H₅⁴⁺ as an irregular cluster: a two-sided bound from Temple's inequality, with the next level bounded by Sturmians

An electron moves around these fixed nuclei, with positions (x, y, z) in bohr:
  1: charge 1 at (0.1, −0.7, −0.3)
  2: charge 1 at (−1.4, −0.3, 0.4)
  3: charge 1 at (−0.6, 0.5, −0.5)
  4: charge 1 at (1.3, −0.3, 0.1)
  5: charge 1 at (0.5, 0.7, 0.3)
E is the ground-state energy. In atomic units, without the constant repulsion between the nuclei, H = −∇²/2 + V, where V is the sum over the nuclei of −(charge)/(distance from the nucleus). Write Δ for ∇².
A variational calculation with many Gaussians gives E ≈ −3.4259 (computed). It guides the search, but the proof does not rely on it. The task is to bound E from both sides, without a basis set. Proved bounds are rounded outwards at each step, and the window comes from the printed bounds.

Let E₁ be the next level. On these states (H − E)(H − E₁) ≥ 0, as no level lies between. For a trial state with mean ⟨H⟩ < E₁ and variance σ² = ⟨H²⟩ − ⟨H⟩², that gives
  ⟨H⟩ − σ²/(E₁ − ⟨H⟩) ≤ E ≤ ⟨H⟩ (Temple's inequality).
E₁ may be replaced by a proved lower bound that is still above ⟨H⟩, but not by a variational estimate, which is too high. So first bound E₁ from below.

Let T = (k² − ∇²)/2. By the Birman–Schwinger principle, H has as many levels below −k²/2 as −kT⁻¹V has eigenvalues above k. For one nucleus of charge Z, that operator's eigenvalues are Z/n, and its eigenfunctions are the Sturmians of shell n, which are hydrogen-like orbitals that all have the exponent k. Keep the shells n ≤ N on each nucleus, and raise its other eigenvalues to Z/(N + 1). In the inner product ⟨f|T|g⟩, that gives
  −kT⁻¹V ≤ C + F,
where the number C is the sum of Z/(N + 1) over the nuclei, and F is the sum of Z(1/n − 1/(N + 1)) times the projection on each shell that is kept. F has finite rank, so its eigenvalues are those of a small matrix of the Sturmians' overlaps. These are polynomials times exponentials, such as (1 + kR) exp(−kR) for two 1s Sturmians a distance R apart. If C plus F's second largest eigenvalue on these states is at most k, then E₁ ≥ −k²/2. Here are the smallest such k, rounded up, as shells are added:
  N | size of the matrix | C | k | F's two largest eigenvalues | −k²/2, rounded down
  1 | 5 | 2.500 | 3.02 | 0.610, 0.519 | −4.57
  2 | 25 | 1.667 | 2.45 | 1.139, 0.782 | −3.01
  3 | 70 | 1.250 | 2.31 | 1.571, 1.052 | −2.67
At k = 2.31, the condition was verified in interval arithmetic, which proves E₁ ≥ −2.67.

Terms that are alike share a coefficient, and are written as sums:
  Σ is over all the nuclei
  Σ_A is over nucleus 1
  Σ_B is over nucleus 2
  Σ_D is over nucleus 4
  Σ_L is over the pair (1, 4), 1.3 apart
  Σ_M is over the pair (3, 5), 1.4 apart
  Σ_N is over the pair (1, 3), 1.4 apart
  Σ_O is over the pair (2, 3), 1.4 apart
  Σ_P is over the pair (1, 5), 1.6 apart
  Σ_U is over the triple (1, 3, 5)
Inside a sum, a, b and d are the electron's distances from the first, second and third nucleus. So |∇a| = 1 and Δa = 2/a, and c = ∇a·∇b is the cosine of the angle between the directions to the two nuclei. Also r² = x² + y² + z².

Now take ψ = P, with P a combination of Slater-like functions, so that Hψ = VP − ΔP/2. The variance is the mean square of Hψ/ψ − ⟨H⟩, the deviation of the local energy. The tables of regions show where that is large, but do not steer the search. Each round scans a fixed list of functions, with exponents and constants sized from the variational calculation, skipping any that are nearly combinations of those in use. Of the candidates that do not raise ⟨H⟩ too far, it keeps the one that gives the least σ². The others shown are sampled afterwards, favouring a low σ² or ⟨H⟩ but leaving out near-ties with the one kept. These rounds are only computed, and the last state is then treated rigorously.

Using the computed E, draw an exponent at random near 0.9√(−2E), and round it. Start with equal orbitals on all the nuclei, P = Σ(exp(−2.5a)).
Then ⟨H⟩ ≈ −2.956 and σ² ≈ 7.9. Temple's correction is about 7.9/0.29 ≈ 27.

Round 1. The variance comes from these regions:
  region | probability | share of σ² | mean deviation there
  within 0.5 of nucleus 1 | 8% | 16% | 1.4
  within 0.5 of nucleus 2 | 6% | 21% | 2.7
  within 0.5 of nucleus 3 | 8% | 17% | 1.5
  within 0.5 of nucleus 4 | 8% | 18% | 2.0
  within 0.5 of nucleus 5 | 8% | 16% | 1.5
  elsewhere | 62% | 12% | −1.1
Some of the candidates have these Laplacians:
  f = Σ_N(exp(−2.5b)/(3 + a)), Δf = Σ_N((−5/(b(3 + a)) + 6.25/(3 + a) − 2/(a(3 + a)²) + 5c/(3 + a)² + 2/(3 + a)³) exp(−2.5b)).
  f = exp(−2.5√(3 + r²)), Δf = (6.25r²/(3 + r²) + 2.5r²/((3 + r²)√(3 + r²)) − 7.5/√(3 + r²)) exp(−2.5√(3 + r²)).
  f = Σ_P((a + b) exp(−1.25a − 1.25b)), Δf = Σ_P((2/a − 2.5(a + b)/a + 2/b − 2.5(a + b)/b − 5(1 + c) + 3.125(1 + c)(a + b)) exp(−1.25a − 1.25b)).
  f = Σ_N((a + b)² exp(−1.25a − 1.25b)), Δf = Σ_N((4(a + b)/a − 2.5(a + b)²/a + 4(a + b)/b − 2.5(a + b)²/b + 4(1 + c) − 10(1 + c)(a + b) + 3.125(1 + c)(a + b)²) exp(−1.25a − 1.25b)).
  f = Σ_A(exp(−4a)), Δf = Σ_A((16 − 8/a) exp(−4a)).
With the coefficients that minimize σ² for each of the 90 candidates, the results include:
  function | its coefficient | ⟨H⟩ | σ²
  Σ_N(exp(−2.5b)/(3 + a)) | no gain (meaning under about 1%)
  exp(−2.5√(3 + r²)) | 170 | −3.401 | 0.140
  Σ_P((a + b) exp(−1.25a − 1.25b)) | 15 | −3.376 | 0.132
  Σ_N((a + b)² exp(−1.25a − 1.25b)) | 3.4 | −3.212 | 0.501
  Σ_A(exp(−4a)) | −0.45 | −2.968 | 6.97
Keep Σ_P((a + b) exp(−1.25a − 1.25b)). Rounded, P = Σ(exp(−2.5a)) + 15 Σ_P((a + b) exp(−1.25a − 1.25b)).
Then ⟨H⟩ ≈ −3.38 and σ² ≈ 0.13. Temple's correction is about 0.13/0.71 ≈ 0.18.

Round 2. The variance comes from these regions:
  region | probability | share of σ² | mean deviation there
  within 0.5 of nucleus 1 | 8% | 3% | 0.11
  within 0.5 of nucleus 2 | 1% | 13% | 0.1
  within 0.5 of nucleus 3 | 3% | 20% | −0.9
  within 0.5 of nucleus 4 | 3% | 13% | −0.7
  within 0.5 of nucleus 5 | 7% | 5% | 0.20
  in between | 77% | 46% | 0.03
  over 2 from every nucleus | 1% | under 0.5% | 0.25
Some of the candidates have these Laplacians:
  f = Σ_O((a + b) exp(−1.25a − 1.25b)), Δf = Σ_O((2/a − 2.5(a + b)/a + 2/b − 2.5(a + b)/b − 5(1 + c) + 3.125(1 + c)(a + b)) exp(−1.25a − 1.25b)).
  f = z exp(−2.5√(3 + r²))/(3 + r²), Δf = (−12.5z/((3 + r²)√(3 + r²)) − 10z/(3 + r²)² + 6.25r²z/(3 + r²)² + 12.5r²z/((3 + r²)²√(3 + r²)) + 8r²z/(3 + r²)³) exp(−2.5√(3 + r²)).
  f = Σ_D(a exp(−2.5a)), Δf = Σ_D((2/a − 10 + 6.25a) exp(−2.5a)).
With the coefficients that minimize σ² for each of the 89 candidates, the results include:
  function | its coefficient | ⟨H⟩ | σ²
  exp(−2.5√(3 + r²)) | 95 | −3.401 | 0.0992
  Σ_O((a + b) exp(−1.25a − 1.25b)) | 3.9 | −3.400 | 0.0876
  z exp(−2.5√(3 + r²))/(3 + r²) | −65 | −3.379 | 0.129
  Σ_D(a exp(−2.5a)) | no gain
Keep Σ_O((a + b) exp(−1.25a − 1.25b)). Rounded, P = Σ(exp(−2.5a)) + 13 Σ_P((a + b) exp(−1.25a − 1.25b)) + 4 Σ_O((a + b) exp(−1.25a − 1.25b)).
Then ⟨H⟩ ≈ −3.40 and σ² ≈ 0.088. Temple's correction is about 0.088/0.73 ≈ 0.12.

Round 3. The variance comes from these regions:
  region | probability | share of σ² | mean deviation there
  within 0.5 of nucleus 1 | 7% | 3% | −0.06
  within 0.5 of nucleus 2 | 2% | 11% | 0.3
  within 0.5 of nucleus 3 | 4% | 21% | −0.6
  within 0.5 of nucleus 4 | 2% | 13% | −0.6
  within 0.5 of nucleus 5 | 6% | 3% | 0.08
  in between | 78% | 48% | 0.04
  over 2 from every nucleus | 1% | 1% | 0.29
Some of the candidates have these Laplacians:
  f = Σ_P(exp(−2.5a − 1.25b)), Δf = Σ_P((−5/a − 2.5/b + 1.5625(5 + 4c)) exp(−2.5a − 1.25b)).
  f = Σ_N(exp(−0.5a − 2b)), Δf = Σ_N((−1/a − 4/b + 4.25 + 2c) exp(−0.5a − 2b)).
  f = Σ_N(exp(−2a − 2b)), Δf = Σ_N((−4/a − 4/b + 8 + 8c) exp(−2a − 2b)).
  f = Σ_O(exp(−2a − 2b)), Δf = Σ_O((−4/a − 4/b + 8 + 8c) exp(−2a − 2b)).
With the coefficients that minimize σ² for each of the 88 candidates, the results include:
  function | its coefficient | ⟨H⟩ | σ²
  Σ_P(exp(−2.5a − 1.25b)) | 1.0 | −3.400 | 0.0866
  Σ_N(exp(−0.5a − 2b)) | 1.9 | −3.407 | 0.0680
  Σ_N(exp(−2a − 2b)) | 7.4 | −3.406 | 0.0703
  Σ_O(exp(−2a − 2b)) | 2.7 | −3.401 | 0.0852
Keep Σ_N(exp(−0.5a − 2b)). Rounded, P = Σ(exp(−2.5a)) + 14 Σ_P((a + b) exp(−1.25a − 1.25b)) + 4 Σ_O((a + b) exp(−1.25a − 1.25b)) + 2 Σ_N(exp(−0.5a − 2b)).
Then ⟨H⟩ ≈ −3.408 and σ² ≈ 0.068. Temple's correction is about 0.068/0.74 ≈ 0.092.

Round 4. The variance comes from these regions:
  region | probability | share of σ² | mean deviation there
  within 0.5 of nucleus 1 | 6% | 4% | −0.10
  within 0.5 of nucleus 2 | 2% | 9% | 0.2
  within 0.5 of nucleus 3 | 5% | 12% | −0.13
  within 0.5 of nucleus 4 | 2% | 19% | −0.7
  within 0.5 of nucleus 5 | 6% | 4% | 0.02
  in between | 78% | 51% | 0.03
  over 2 from every nucleus | 1% | 1% | 0.28
Some of the candidates have these Laplacians:
  f = Σ_L(ab exp(−2a − 2b)), Δf = Σ_L((2a/b + 2b/a − 8a − 8b + 2c + 8ab − 4ac − 4bc + 8abc) exp(−2a − 2b)).
  f = Σ_O((b − a) exp(−2.5b)), Δf = Σ_O((−2/a + 2/b − 10 + 5a/b − 6.25a + 6.25b + 5c) exp(−2.5b)).
  f = Σ_A(a exp(−6a)), Δf = Σ_A((2/a − 24 + 36a) exp(−6a)).
  f = Σ_M((a − b) exp(−2.5a)), Δf = Σ_M((2/a − 2/b − 10 + 5b/a + 6.25a − 6.25b + 5c) exp(−2.5a)).
With the coefficients that minimize σ² for each of the 87 candidates, the results include:
  function | its coefficient | ⟨H⟩ | σ²
  Σ_L(ab exp(−2a − 2b)) | −3.5 | −3.407 | 0.0666
  Σ_O((b − a) exp(−2.5b)) | 0.71 | −3.412 | 0.0542
  Σ_A(a exp(−6a)) | no gain
  Σ_M((a − b) exp(−2.5a)) | 0.79 | −3.413 | 0.0505
Keep Σ_M((a − b) exp(−2.5a)). Rounded, P = Σ(exp(−2.5a)) + 13 Σ_P((a + b) exp(−1.25a − 1.25b)) + 3 Σ_O((a + b) exp(−1.25a − 1.25b)) + 5 Σ_N(exp(−0.5a − 2b)) + 0.8 Σ_M((a − b) exp(−2.5a)).
Then ⟨H⟩ ≈ −3.414 and σ² ≈ 0.051. Temple's correction is about 0.051/0.74 ≈ 0.069.

Round 5. The variance comes from these regions:
  region | probability | share of σ² | mean deviation there
  within 0.5 of nucleus 1 | 6% | 5% | −0.10
  within 0.5 of nucleus 2 | 2% | 14% | 0.1
  within 0.5 of nucleus 3 | 6% | 5% | 0.08
  within 0.5 of nucleus 4 | 2% | 22% | −0.7
  within 0.5 of nucleus 5 | 6% | 5% | −0.02
  in between | 77% | 48% | 0.02
  over 2 from every nucleus | 1% | 1% | 0.25
Some of the candidates have these Laplacians:
  f = Σ_L(exp(−1.25a − 1.25b)), Δf = Σ_L((−2.5/a − 2.5/b + 3.125(1 + c)) exp(−1.25a − 1.25b)).
  f = Σ_B(a exp(−6a)), Δf = Σ_B((2/a − 24 + 36a) exp(−6a)).
  f = z² exp(−2.5√(1 + r²))/(1 + r²), Δf = (2/(1 + r²) − 17.5z²/((1 + r²)√(1 + r²)) − 14z²/(1 + r²)² + 6.25r²z²/(1 + r²)² + 12.5r²z²/((1 + r²)²√(1 + r²)) + 8r²z²/(1 + r²)³) exp(−2.5√(1 + r²)).
  f = x exp(−2.5√(1 + r²))/(1 + r²), Δf = (−12.5x/((1 + r²)√(1 + r²)) − 10x/(1 + r²)² + 6.25r²x/(1 + r²)² + 12.5r²x/((1 + r²)²√(1 + r²)) + 8r²x/(1 + r²)³) exp(−2.5√(1 + r²)).
  f = Σ_L(exp(−0.5a − 2b)), Δf = Σ_L((−1/a − 4/b + 4.25 + 2c) exp(−0.5a − 2b)).
With the coefficients that minimize σ² for each of the 86 candidates, the results include:
  function | its coefficient | ⟨H⟩ | σ²
  Σ_L(exp(−1.25a − 1.25b)) | 3.3 | −3.417 | 0.0403
  Σ_B(a exp(−6a)) | 0.58 | −3.413 | 0.0490
  z² exp(−2.5√(1 + r²))/(1 + r²) | −11 | −3.415 | 0.0428
  x exp(−2.5√(1 + r²))/(1 + r²) | no gain
  Σ_L(exp(−0.5a − 2b)) | 1.4 | −3.417 | 0.0413
  Σ_N(exp(−2.5b)/(3 + a)) | no gain
  Σ_A(a exp(−6a)) | no gain
Keep Σ_L(exp(−1.25a − 1.25b)). Rounded, P = Σ(exp(−2.5a)) + 13 Σ_P((a + b) exp(−1.25a − 1.25b)) + 4 Σ_O((a + b) exp(−1.25a − 1.25b)) + 5 Σ_N(exp(−0.5a − 2b)) + 0.86 Σ_M((a − b) exp(−2.5a)) + 3 Σ_L(exp(−1.25a − 1.25b)).
Then ⟨H⟩ ≈ −3.416 and σ² ≈ 0.041. Temple's correction is about 0.041/0.75 ≈ 0.055.

Round 6. The variance comes from these regions:
  region | probability | share of σ² | mean deviation there
  within 0.5 of nucleus 1 | 7% | 5% | −0.03
  within 0.5 of nucleus 2 | 2% | 12% | 0.1
  within 0.5 of nucleus 3 | 5% | 5% | within ±0.005
  within 0.5 of nucleus 4 | 3% | 11% | −0.35
  within 0.5 of nucleus 5 | 5% | 9% | −0.13
  in between | 77% | 57% | 0.02
  over 2 from every nucleus | 1% | 1% | 0.25
Some of the candidates have these Laplacians:
  f = Σ_N((b² − a²) exp(−4b)), Δf = Σ_N((8a²/b − 24b − 16a² + 16ac + 16b²) exp(−4b)).
  f = Σ_D(exp(−4a)), Δf = Σ_D((16 − 8/a) exp(−4a)).
  f = Σ_N((a² − b²) exp(−6a)), Δf = Σ_N((−36a + 12b²/a + 36a² − 36b² + 24bc) exp(−6a)).
  f = Σ_O(b exp(−2.5a)), Δf = Σ_O((2/b − 5b/a + 6.25b − 5c) exp(−2.5a)).
With the coefficients that minimize σ² for each of the 85 candidates, the results include:
  function | its coefficient | ⟨H⟩ | σ²
  Σ_N((b² − a²) exp(−4b)) | −0.17 | −3.4170 | 0.0394
  Σ_D(exp(−4a)) | no gain
  Σ_N((a² − b²) exp(−6a)) | no gain
  Σ_O(b exp(−2.5a)) | −0.29 | −3.4178 | 0.0340
  Σ_U(abd exp(−0.84a − 0.84b − 0.84d)) | −1.7 | −3.4190 | 0.0354
Keep Σ_O(b exp(−2.5a)). Rounded, P = Σ(exp(−2.5a)) + 12 Σ_P((a + b) exp(−1.25a − 1.25b)) + 3 Σ_O((a + b) exp(−1.25a − 1.25b)) + 4.5 Σ_N(exp(−0.5a − 2b)) + 0.8 Σ_M((a − b) exp(−2.5a)) + 2 Σ_L(exp(−1.25a − 1.25b)) − 0.3 Σ_O(b exp(−2.5a)).
Then ⟨H⟩ ≈ −3.418 and σ² ≈ 0.034. Temple's correction is about 0.034/0.75 ≈ 0.045.

Round 7. The variance comes from these regions:
  region | probability | share of σ² | mean deviation there
  within 0.5 of nucleus 1 | 7% | 6% | within ±0.005
  within 0.5 of nucleus 2 | 1% | 4% | −0.22
  within 0.5 of nucleus 3 | 5% | 5% | 0.03
  within 0.5 of nucleus 4 | 3% | 15% | −0.37
  within 0.5 of nucleus 5 | 6% | 8% | −0.05
  in between | 77% | 61% | 0.02
  over 2 from every nucleus | 1% | 1% | 0.24
Some of the candidates have these Laplacians:
  f = Σ_B(exp(−2.5a)/(1 + a)), Δf = Σ_B((−5/(a(1 + a)) + 6.25/(1 + a) − 2/(a(1 + a)²) + 5/(1 + a)² + 2/(1 + a)³) exp(−2.5a)).
  f = x exp(−2.5√(3 + r²))/(3 + r²), Δf = (−12.5x/((3 + r²)√(3 + r²)) − 10x/(3 + r²)² + 6.25r²x/(3 + r²)² + 12.5r²x/((3 + r²)²√(3 + r²)) + 8r²x/(3 + r²)³) exp(−2.5√(3 + r²)).
  f = Σ_P(b exp(−2.5a)), Δf = Σ_P((2/b − 5b/a + 6.25b − 5c) exp(−2.5a)).
  f = Σ_O((a + b)² exp(−1.25a − 1.25b)), Δf = Σ_O((4(a + b)/a − 2.5(a + b)²/a + 4(a + b)/b − 2.5(a + b)²/b + 4(1 + c) − 10(1 + c)(a + b) + 3.125(1 + c)(a + b)²) exp(−1.25a − 1.25b)).
With the coefficients that minimize σ² for each of the 84 candidates, the results include:
  function | its coefficient | ⟨H⟩ | σ²
  Σ_B(exp(−2.5a)/(1 + a)) | no gain
  x exp(−2.5√(3 + r²))/(3 + r²) | −72 | −3.4181 | 0.0329
  Σ_U(abd exp(−0.84a − 0.84b − 0.84d)) | −1.2 | −3.4197 | 0.0311
  Σ_P(b exp(−2.5a)) | −0.14 | −3.4182 | 0.0325
  Σ_O((a + b)² exp(−1.25a − 1.25b)) | −0.58 | −3.4194 | 0.0307
  z² exp(−2.5√(1 + r²))/(1 + r²) | −8.7 | −3.4190 | 0.0288
Keep z² exp(−2.5√(1 + r²))/(1 + r²). Rounded, P = Σ(exp(−2.5a)) + 12 Σ_P((a + b) exp(−1.25a − 1.25b)) + 3 Σ_O((a + b) exp(−1.25a − 1.25b)) + 4.6 Σ_N(exp(−0.5a − 2b)) + 0.8 Σ_M((a − b) exp(−2.5a)) + 2 Σ_L(exp(−1.25a − 1.25b)) − 0.3 Σ_O(b exp(−2.5a)) − 9z² exp(−2.5√(1 + r²))/(1 + r²).
Then ⟨H⟩ ≈ −3.419 and σ² ≈ 0.029. Temple's correction is about 0.029/0.75 ≈ 0.039.
One more round still finds a gain, but only seven rounds were planned, so stop here.

For the last state kept, integration with interval arithmetic on boxes, with separate bounds at the nuclei and far away, gives −3.4206 ≤ ⟨H⟩ ≤ −3.4176 and σ² ≤ 0.0294. Temple's correction is at most 0.0294/0.747 ≤ 0.0394, which proves −3.4600 ≤ E ≤ −3.4176, a window of 0.042.